A rank-one comparison for the transverse-field Ising model on a star with four arms

Each site has a spin ½ with Pauli matrices X, Y, Z, and a string is a product of these. Enclose the lowest eigenvalue E₀ of
  (a) H = 2Z₁Z₂ + Z₁Z₃ + Z₁Z₄ + 2Z₁Z₅ − 3X₁ − 3X₂ − 3X₃ − 2X₄ − 3X₅
  (b) H = 2Z₁Z₂ + 2Z₁Z₃ + 2Z₁Z₄ + 2Z₁Z₅ − 4X₁ − 3X₂ − 3X₃ − 3X₄ − 3X₅

Bounds, including intermediate ones, are rounded outwards (lower ones down, upper ones up). Percentages come from the rounded numbers as printed.

(a) Write H = T + V, with T the field. Flipping all spins changes neither. In the Z basis and in binary order from all up, with the first spin kept up, V = 6, 2, 4, 0, 4, 0, 2, −2, 2, −2, 0, −4, 0, −4, −2, −6. Adding the two minima gives E₀ ≥ −14 − 6 = −20.

By Perron–Frobenius the ground state is even under that flip, and an even excitation of T's ground state φ reverses at least two X's. In the even sector, T's lowest level is −14 and its next is Δ = 2(2 + 3) = 10 higher, so there T ≥ −4 − 10|φ⟩⟨φ|. With D = V + 11.04, this gives H + 15.04 ≥ D − Δ|φ⟩⟨φ|. As D is positive, the right side is nonnegative just when ⟨φ|D⁻¹|φ⟩ ≤ 1/Δ, and φ weights all configurations equally. Counting equal values of V together, 16⟨φ|D⁻¹|φ⟩ is
  1/5.04 + 2/7.04 + 3/9.04 + 4/11.04 + 3/13.04 + 2/15.04 + 1/17.04 ≤ 1.5985 ≤ 16/10,
which proves E₀ ≥ −15.04.

For an upper bound, take these blocks side by side (unnormalized, with Z = 1 on ↑):
  3|↑↑↑⟩ + 4|↑↑↓⟩ + 4|↑↓↑⟩ + 6|↑↓↓⟩ + 6|↓↑↑⟩ + 4|↓↑↓⟩ + 4|↓↓↑⟩ + 3|↓↓↓⟩ on sites 1, 2 and 5, with ⟨X₁⟩ = 68/77, ⟨Z₁⟩ = 0, ⟨X₂⟩ = ⟨X₅⟩ = 72/77, ⟨Z₁Z₂⟩ = ⟨Z₁Z₅⟩ = −27/77
  |↑⟩ + |↓⟩ on site 3, with ⟨X₃⟩ = 1, ⟨Z₃⟩ = 0
  |↑⟩ + |↓⟩ on site 4, with ⟨X₄⟩ = 1, ⟨Z₄⟩ = 0
A term's mean is the product of its parts' means in the blocks. This gives ⟨H⟩ = 2·(−27/77) + 2·(−27/77) − 3·(68/77) − 3·(72/77) − 3 − 2 − 3·(72/77) = −1129/77 ≤ −14.6623.

Hence −15.04 ≤ E₀ ≤ −14.6623, a gap of 57% of the trial energy's depth below the lowest level of the field alone (at −14). Numerically (uncertified) E₀ ≈ −14.8709, so the upper bound has 55% of the slack.

(b) Now V = 8, 4, 4, 0, 4, 0, 0, −4, 4, 0, 0, −4, 0, −4, −4, −8. Adding the two minima gives E₀ ≥ −16 − 8 = −24.

In the even sector, T's lowest level is −16 and its next is Δ = 2(3 + 3) = 12 higher, so there T ≥ −4 − 12|φ⟩⟨φ|. With D = V + 13.42, this gives H + 17.42 ≥ D − Δ|φ⟩⟨φ|. Then 16⟨φ|D⁻¹|φ⟩ is
  1/5.42 + 4/9.42 + 6/13.42 + 4/17.42 + 1/21.42 ≤ 1.3326 ≤ 16/12,
which proves E₀ ≥ −17.42.

For an upper bound, start from the state with X₁ = X₂ = X₃ = X₄ = X₅ = 1. With c = cos θ and s = sin θ, U = exp(iθG/2) has U†PU = cP + i·sPG if P anticommutes with G. Apply U in turn for
  G = Y₁Z₂, c₁ = 24/25, s₁ = −7/25
  G = Z₁Y₅, c₂ = 24/25, s₂ = −7/25
  G = Z₁Y₃, c₃ = 24/25, s₃ = −7/25
  G = Z₁Y₄, c₄ = 24/25, s₄ = −7/25
Only products of the fixed strings have nonzero means in the starting state, so ⟨Z₁Z₂⟩ = s₁ = −7/25, ⟨Z₁Z₃⟩ = s₃ = −7/25, ⟨Z₁Z₄⟩ = s₄ = −7/25, ⟨Z₁Z₅⟩ = s₂ = −7/25, ⟨X₁⟩ = c₁c₂c₃c₄ = 331776/390625, ⟨X₂⟩ = c₁ = 24/25, ⟨X₃⟩ = c₃ = 24/25, ⟨X₄⟩ = c₄ = 24/25, ⟨X₅⟩ = c₂ = 24/25. This gives ⟨H⟩ = 2·(−7/25) + 2·(−7/25) + 2·(−7/25) + 2·(−7/25) − 4·(331776/390625) − 3·(24/25) − 3·(24/25) − 3·(24/25) − 3·(24/25) ≤ −17.1573.

Hence −17.42 ≤ E₀ ≤ −17.1573, a gap of 23% of the trial energy's depth below the lowest level of the field alone (at −16). Numerically E₀ ≈ −17.2070, so the lower bound has 81% of the slack.